H₄³⁺ as an irregular planar cluster: a lower bound from the local energy of a combination of Slater functions

An electron moves around these fixed nuclei, with positions (x, y, z) in bohr:
  1: charge 1 at (−2.5, −0.1, 0)
  2: charge 1 at (0.3, −1, 0)
  3: charge 1 at (0.2, 1.2, 0)
  4: charge 1 at (2, −0.1, 0)
E is the ground-state energy. In atomic units, without the constant repulsion between the nuclei, H = −∇²/2 + V, where V is the sum over the nuclei of −(charge)/(distance from the nucleus). Write Δ for ∇².
A variational calculation with many Gaussians gives E ≈ −1.9735 (computed). The task is to prove a lower bound without a basis set.

Terms that are alike share a coefficient, and are written as sums:
  Σ is over all the nuclei
  Σ_A is over nucleus 1
  Σ_B is over nucleus 2
  Σ_D is over nucleus 4
  Σ_K is over the pair (2, 4), 1.9 apart
  Σ_L is over the pair (2, 3), 2.2 apart
  Σ_M is over the pair (3, 4), 2.2 apart
  Σ_T is over the triple (2, 3, 4)
  Σ_U is over the triple (1, 2, 3)
Inside a sum, a, b and d are the electron's distances from the first, second and third nucleus. So |∇a| = 1 and Δa = 2/a, and c = ∇a·∇b is the cosine of the angle between the directions to the two nuclei. Also r² = x² + y² + z².

For a positive function P, which may have cusps but no kink across a surface, the local energy of φ = P is
  W = Hφ/φ = V − ΔP/(2P).
For any state ψ, integration by parts gives ⟨ψ|H − W|ψ⟩ = ∫|∇ψ − ψ∇φ/φ|²/2 ≥ 0, so E ≥ inf W (Barta's inequality). If P is a linear combination of fixed functions, W ≥ a given bound is one linear constraint on the coefficients for each point, so the best bound comes from linear programs, and needs no integrals. Only a few constraints are active. Adding a multiple of f to P changes W at the rate ((V − W)f − Δf/2)/P. The sum of these rates, weighted by the active constraints' Lagrange multipliers, is the rate at which the best bound starts to change, so it gives the coefficient's sign. The exception is an f that outgrows P far away, as a negative coefficient would then make P negative. Limits are for ε → 0⁺. Where W diverges, the constraint is that its leading coefficient is not negative, and the rates are those of that coefficient. The rates use the printed coefficients. Multipliers and optimized values are only computed. The multipliers add up to 1, apart from those where W diverges, and negligible ones are left out. “Proved” means that P > 0 and W ≥ the bound were verified for all configurations by interval arithmetic on boxes, with 1/r as a coordinate far away, and with each pole bounded through its coefficient. Proved bounds are rounded down, and the gaps and their percentages come from the bounds and E as printed.

Far away, W tends to −k²/2 if P falls off as exp(−kr), so the bound can only approach E if k ≤ √(−2E) ≈ 1.99. Start with equal orbitals on all the nuclei, P = Σ(exp(−1.7a)). At a nucleus, W has a pole with coefficient 1.7/P minus the charge. For one nucleus of each kind:
  nucleus 1: P ≈ 1.013, coefficient 0.678
  nucleus 2: P ≈ 1.068, coefficient 0.592
  nucleus 3: P ≈ 1.053, coefficient 0.614
  nucleus 4: P ≈ 1.061, coefficient 0.602
No pole is negative, and E ≥ −2.82 is proved, which leaves a gap of 0.85 to the computed E. W is lowest at (0.7, 0.1, 0), 1.2 from nuclei 2 and 3, which is constraint (1).

Each new term comes from a scan of simple ones, with exponents and constants sized from the variational calculation. Every candidate in turn is added, with all the coefficients roughly optimized, and is set aside if that fails or makes them very large. One of the rest is picked by how close its bound comes to the computed E, with a penalty for a long formula. The other candidates shown are sampled afterwards, favouring those that gain, but leaving out any that beat it or nearly tie. Pairs of the candidates shown are tried too, though some may be skipped. A pair is kept only if it looks clearly better than those tried that include the term picked and have no tiny coefficient. The search also tries dropping a term that it added earlier. These tries are reported only when they are adopted.

Round 1. About 180 candidates are tried for a term βf, including these:
  f = Σ_A(a² exp(−3a)), Δf = Σ_A((6 − 18a + 9a²) exp(−3a)).
  f = Σ_L((b − a) exp(−1.7b)), Δf = Σ_L((−2/a + 2/b − 3.4(b − a)/b + 3.4(c − 1) + 2.89(b − a)) exp(−1.7b)).
  f = Σ_B(exp(−1.7a)/(1 + a)), Δf = Σ_B((−3.4/(a(1 + a)) + 2.89/(1 + a) − 2/(a(1 + a)²) + 3.4/(1 + a)² + 2/(1 + a)³) exp(−1.7a)).
  f = Σ_T((a + b + d) exp(−0.57a − 0.57b − 0.57d)).
  f = Σ_A(a exp(−1.7a)), Δf = Σ_A((2/a − 6.8 + 2.89a) exp(−1.7a)). It outgrows P far away, so β ≥ 0.
  f = Σ_L(ab exp(−1.5a − 1.5b)), Δf = Σ_L((2a/b + 2b/a − 6a − 6b + 2c + 4.5ab − 3ac − 3bc + 4.5abc) exp(−1.5a − 1.5b)).
With all the coefficients optimized again:
  f | rate at (1) | best β | bound
  Σ_A(a² exp(−3a)) | −0.0035 | no gain (meaning under about 1% of what is left to gain)
  Σ_L((b − a) exp(−1.7b)) | 1.0 | 0.25 | −2.65
  Σ_B(exp(−1.7a)/(1 + a)) | −0.089 | −0.37 | −2.78
  Σ_T((a + b + d) exp(−0.57a − 0.57b − 0.57d)) | 0.95 | 1.6 | −2.36
  Σ_A(a exp(−1.7a)) | −0.015 | no gain
  Σ_L(ab exp(−1.5a − 1.5b)) | 0.19 | 6.6 | −2.43
Keep Σ_T((a + b + d) exp(−0.57a − 0.57b − 0.57d)), so that P = Σ(exp(−1.7a)) + β Σ_T((a + b + d) exp(−0.57a − 0.57b − 0.57d)).
With β = 1.6, E ≥ −2.37 is proved, which leaves a gap of 0.40.
At the optimum, the active constraint is:
  (1) (0.59, −0.47, 0), 0.60 from nucleus 2: multiplier 1

Round 2. About 180 candidates are tried for a term γf, including these:
  f = Σ_K(exp(−1.5a − 1.5b)), Δf = Σ_K((−3/a − 3/b + 4.5 + 4.5c) exp(−1.5a − 1.5b)).
  f = Σ_L(exp(−1.7a − 0.85b)), Δf = Σ_L((−3.4/a − 1.7/b + 0.7225(5 + 4c)) exp(−1.7a − 0.85b)).
  f = Σ_B(exp(−1.7a)), Δf = Σ_B((2.89 − 3.4/a) exp(−1.7a)).
  f = Σ_D(a² exp(−1.7a)), Δf = Σ_D((6 − 10.2a + 2.89a²) exp(−1.7a)). It outgrows P far away, so γ ≥ 0.
  f = Σ_B(a exp(−1.7a)), Δf = Σ_B((2/a − 6.8 + 2.89a) exp(−1.7a)). It outgrows P far away, so γ ≥ 0.
With all the coefficients optimized again:
  f | rate at (1) | best γ | bound
  Σ_K(exp(−1.5a − 1.5b)) | 0.073 | 2.7 | −2.298
  Σ_L(exp(−1.7a − 0.85b)) | 0.12 | 0.64 | −2.305
  Σ_B(exp(−1.7a)) | 0.14 | 0.35 | −2.325
  Σ_D(a² exp(−1.7a)) | −0.036 | no gain
  Σ_B(a exp(−1.7a)) | 0.10 | 0.28 | −2.334
Keep Σ_K(exp(−1.5a − 1.5b)), so that P = Σ(exp(−1.7a)) + β Σ_T((a + b + d) exp(−0.57a − 0.57b − 0.57d)) + γ Σ_K(exp(−1.5a − 1.5b)).
With γ = 3 and β = 2, E ≥ −2.3 is proved, which leaves a gap of 0.33.
At the optimum, the active constraints are:
  (1) (−1.36, −0.08, 0), 1.1 from nucleus 1: multiplier 0.7
  (2) (0.19, −0.5, 0), 0.51 from nucleus 2: multiplier 0.3

Round 3. About 180 candidates are tried for a term δf, including these:
  f = Σ_M(exp(−0.85a − 1.7b)), Δf = Σ_M((−1.7/a − 3.4/b + 0.7225(5 + 4c)) exp(−0.85a − 1.7b)).
  f = z² exp(−3√(5 + r²)), Δf = (2 + 9r²z²/(5 + r²) + 3r²z²/((5 + r²)√(5 + r²)) − 21z²/√(5 + r²)) exp(−3√(5 + r²)).
  f = Σ_L((b − a) exp(−1.7b)).
  f = exp(−1.7√(1 + r²)), Δf = (2.89r²/(1 + r²) + 1.7r²/((1 + r²)√(1 + r²)) − 5.1/√(1 + r²)) exp(−1.7√(1 + r²)).
With all the coefficients optimized again:
  f | rates at (1), (2) | weighted sum | best δ | bound
  Σ_M(exp(−0.85a − 1.7b)) | −0.0025, −0.013 | −0.0057 | no gain
  z² exp(−3√(5 + r²)) | −0.00086, −0.00071 | −0.00082 | −77 | −2.24
  Σ_L((b − a) exp(−1.7b)) | 0.075, 0.11 | 0.086 | 0.076 | −2.29
  exp(−1.7√(1 + r²)) | 0.043, 0.062 | 0.049 | 1.2 | −2.26
Keep z² exp(−3√(5 + r²)), so that P = Σ(exp(−1.7a)) + β Σ_T((a + b + d) exp(−0.57a − 0.57b − 0.57d)) + γ Σ_K(exp(−1.5a − 1.5b)) + δz² exp(−3√(5 + r²)).
With δ = −80, γ = 2 and β = 1.9, E ≥ −2.25 is proved, which leaves a gap of 0.28.

So far, P = Σ(exp(−1.7a)) + 1.9 Σ_T((a + b + d) exp(−0.57a − 0.57b − 0.57d)) + 2 Σ_K(exp(−1.5a − 1.5b)) − 80z² exp(−3√(5 + r²))
gives E ≥ −2.25. The gap is 14% of the binding energy, −E.

The search went further, and tried other values of k. Those steps are left out, as each gained little or was not proved, but they did lead to a better bound. The best one proved is E ≥ −2.21, which leaves a gap of 0.24, and comes from
  P = Σ(exp(−1.7a)) + 1.7 Σ_T((a + b + d) exp(−0.57a − 0.57b − 0.57d)) + 2 Σ_K(exp(−1.5a − 1.5b)) − 100z² exp(−3√(5 + r²)) + 3 Σ_U(exp(−0.57a − 0.57b − 0.57d)).